Barta's bound for the XXZ model on a triangulated polyhedron with 9 vertices

For 9 spins 1/2, H = Σ (−SᵢˣSⱼˣ − SᵢʸSⱼʸ + SᵢᶻSⱼᶻ) over 21 bonds: the path 1–2–…–9, 1–3, 1–4, 1–5, 2–5, 2–6, 3–6, 4–6, 4–7, 4–8, 5–8, 5–9, 6–9, 7–9. Bound the lowest energy E with total Sᶻ = 1/2, and the step from E to the lowest energy with Sᶻ = 3/2.

Bounds are rounded outwards (lower ones down, upper ones up) unless marked “about”. Errors and the step's range come from the printed bounds.

Every exchange element is −1/2, though the graph has odd loops, so E ≥ min Hψ/ψ for any ψ > 0 on the 126 configurations with 4 spins down. If a counts antiparallel bonds, ψ = 1 has Hψ/ψ = 5.25 − a. As a is at most 14 and averages 21×2×4×5/(9×8) = 35/3, −8.75 ≤ E ≤ −6.416.

Take ψ = tᵃ with t = 1.18. Exchanging an antiparallel bond's spins adds −½t^(the change in a) to the diagonal energy. The worst configuration at each a:
a | configurations | down spins of the worst | Hψ/ψ
14 | 24 | {2,4,5,7} | −1.75 − ½(4 + 10t⁻²) ≥ −7.341
12 | 63 | {1,4,5,6} | −0.75 − ½(4t² + 6 + 2t⁻²) ≥ −7.253
10 | 33 | {3,4,6,7} | 0.25 − ½(2t⁴ + 8t²) ≥ −7.259
8 | 6 | {1,2,3,4} | 1.25 − ½(2t⁴ + 4t² + 2) ≥ −4.474
So E ≥ −7.341. Raising t worsens the row a = 10, and lowering it a = 14. Numerically, those values of a hold 11% and 40% of the true state's weight.

For comparison, H is half the sum of the stars of 4 and 6 bonds around every site, with the minima −(4 + 2)/4 and −(6 + 2)/4, so E ≥ ½(−6×1.5 − 3×2) = −7.5.

The eigenvector certifies −6.92962 ≤ E ≤ −6.92961. Barta's and Rayleigh's bounds, each optimized, with parameters counted after symmetry and errors relative to that upper end:
  tᵃ (1 parameter): −7.319 (5.6%) and −6.891 (0.56%)
  a factor per bond and site (4 parameters): −7.084 (2.2%) and −6.9275 (0.030%)
  + pairs at distance 2 (5 parameters): −7.056 (1.8%) and −6.9279 (0.025%)
Rayleigh's best t is about 1.220, and at its unrounded value Barta's bound is about −7.9.

With 3 spins down, such functions give [−5.929, −5.7675]. So by them alone the step lies between −5.929 + 6.9279 = 0.9989 and −5.7675 + 7.056 = 1.2885. That sector's eigenvector certifies [−5.76953, −5.76952], and the two eigenvectors narrow the difference to [1.16008, 1.1601].